Closed-walk bounds for the Kitaev model on a partly bond-decorated hyperhoneycomb lattice, K = (1, 1)

Spins 1/2, with their three Pauli matrices Γ, sit on the infinite hyperhoneycomb lattice with an extra site on each bond of one kind. Its 3D cell has six sites (A1 to A4, B1, B2), and A2(0,1,0) is A2 shifted by (0,1,0) cells. Each cell's eight bonds form two symmetry classes:
class 1, K₁ = 1: A1–B1, A2–B2, A3–B1, A4–B2 (making three-site paths)
class 2, K₂ = 1: A1–A2, A1–A2(0,1,0), A3–A4(0,0,1), A3–A4(−1,0,1) (original bonds, making chains)
A site uses a different Γ for each of its bonds in H = Σ K ΓᵢΓⱼ. Bound the ground-state energy per site, e, without assuming a flux sector.

Bounds are rounded outwards (lower ones down, upper ones up). Gaps come from the printed bounds.

Kitaev's mapping turns H into free Majorana fermions with conserved bond signs uᵢⱼ = −uⱼᵢ = ±1. For the best signs, e = −⟨|ε|⟩/2, averaged over the eigenvalues ε of Mᵢⱼ = iKuᵢⱼ. Row sums show |ε| ≤ 3. The moments μₙ = ⟨εⁿ⟩ count closed walks, and odd loops cancel against their reverses. Let w₁, w₂, w₃, w₄ be the mean product of iu around these loops, from −1 (π flux) to 1:
w₁: A1–A2–B2–A4–A3(1,0,−1)–A4(1,0,0)–B2(1,0,0)–A2(1,0,0)–A1(1,0,0)–B1(1,0,0)–A3(1,0,0)–A4(0,0,1)–A3–B1, four 14-site loops a cell
w₂: A1–A2–B2–A4–A3(1,0,−1)–A4(1,0,0)–B2(1,0,0)–A2(1,0,0)–A1(1,0,0)–A2(1,1,0)–B2(1,1,0)–A4(1,1,0)–A3(1,1,−1)–A4(0,1,0)–B2(0,1,0)–A2(0,1,0), two 16-site loops a cell
w₃: A1–A2–B2–A4–A3(1,0,−1)–A4(1,0,0)–A3(2,0,−1)–A4(2,0,0)–B2(2,0,0)–A2(2,0,0)–A1(2,0,0)–B1(2,0,0)–A3(2,0,0)–A4(1,0,1)–A3(1,0,0)–A4(0,0,1)–A3–B1, four 18-site loops a cell
w₄: A1–A2–B2–A4–A3(1,0,−1)–A4(1,0,0)–B2(1,0,0)–A2(1,0,0)–A1(1,0,0)–A2(1,1,0)–A1(1,1,0)–B1(1,1,0)–A3(1,1,0)–A4(0,1,1)–A3(0,1,0)–B1(0,1,0)–A1(0,1,0)–A2(0,1,0), four 18-site loops a cell
With ΣK² = 3 at A1 and 2 at B1,
  μ₂ = 8/3
  μ₄ = 12
  μ₆ = 188/3
  μ₈ = 1052/3
  μ₁₀ = 6128/3
  μ₁₂ = 12220
  μ₁₄ = 74520 + (56/3)w₁
  μ₁₆ = 461108 + 512w₁ + (32/3)w₂
  μ₁₈ = 8658656/3 + 8448w₁ + 336w₂ + 24w₃ + 24w₄

Cauchy–Schwarz gives e ≥ −√μ₂/2 ≥ −0.8165. An even polynomial that touches t = |ε| from above at 1 and 5/2 uses more:
  1475 + 2211t² − 272t⁴ + 16t⁶ − 3430t = (t − 1)²(2t − 5)²(59 + 28t + 4t²) ≥ 0.
Averaging gives 3430⟨|ε|⟩ ≤ 15329/3 for any flux. So e ≥ −15329/20580 > −0.7449.

For a trial sector, take u = 1 along each bond as listed, but −1 on A1–A2(0,1,0), repeated in every cell. Then w₁ = 1, w₂ = 1, w₃ = 1 and w₄ = 1, and this sector has μ₄ = 12 and μ₆ = 188/3. Hölder's inequality gives e ≤ −√(μ₂³/μ₄)/2 ≤ −0.6285, and polynomials under |ε| of degree 8, 12, 16, 20 and 32 give −0.6846, −0.7010, −0.7091, −0.7139 and −0.7180. An uncertified band sum is −0.7208.

Any even polynomial above |ε| on [0, 3] bounds e from below once every loop is given its worst flux. A linear program picks one of each degree, and Sturm's theorem checks it. The last two columns describe the uncertified optimum, and like the gap they use the loop relations.
degree | loop types | e ≥ | with loop relations | relative gap to −0.7180 | touches at t | w₁, w₂, w₃, w₄
2 | 0 | −0.8165 | −0.8165 | 14% | 1.6 | –
4 | 0 | −0.7765 | −0.7765 | 8.1% | 1.4, 3.0 | –
6 | 0 | −0.7427 | −0.7427 | 3.4% | 0.9, 2.3 | –
8 | 0 | −0.7374 | −0.7374 | 2.7% | 0.8, 2.2, 3.0 | –
10 | 0 | −0.7296 | −0.7296 | 1.6% | 0.7, 1.8, 2.5 | –
12 | 0 | −0.7279 | −0.7279 | 1.4% | 0.6, 1.7, 2.4, 3.0 | –
14 | 1 | −0.7254 | −0.7254 | 1.0% | 0.5, 1.4, 2.2, 2.5 | 1
16 | 2 | −0.7248 | −0.7247 | 0.93% | 0.5, 1.4, 2.1, 2.5, 3.0 | 1, 1
18 | 4 | −0.7240 | −0.7237 | 0.79% | 0.5, 1.2, 1.9, 2.4, 2.6 | 1, 1, 1, 1
20 | 6 | −0.7238 | −0.7234 | 0.75% | 0.4, 1.2, 1.8, 2.3, 2.6, 3.0 | 1, 1, 1, 1
Two loops of type 1 merge into one of type 2, whose sign is their product. That relation requires 2w₁ − w₂ ≤ 1. Without the relations, the optimum at degree 16 has w₁ = 1 and w₂ = −1, which makes the left side 3.

The best lower bound is the table's entry for degree 20 with loop relations, from a separate polynomial that isn't printed. So −0.7234 ≤ e ≤ −0.7180. The 0.0054 between the bounds is too wide for this energy argument to fix the sign of w₁, w₂ or w₃. Only w₁, w₂ and w₃ were tested in this way.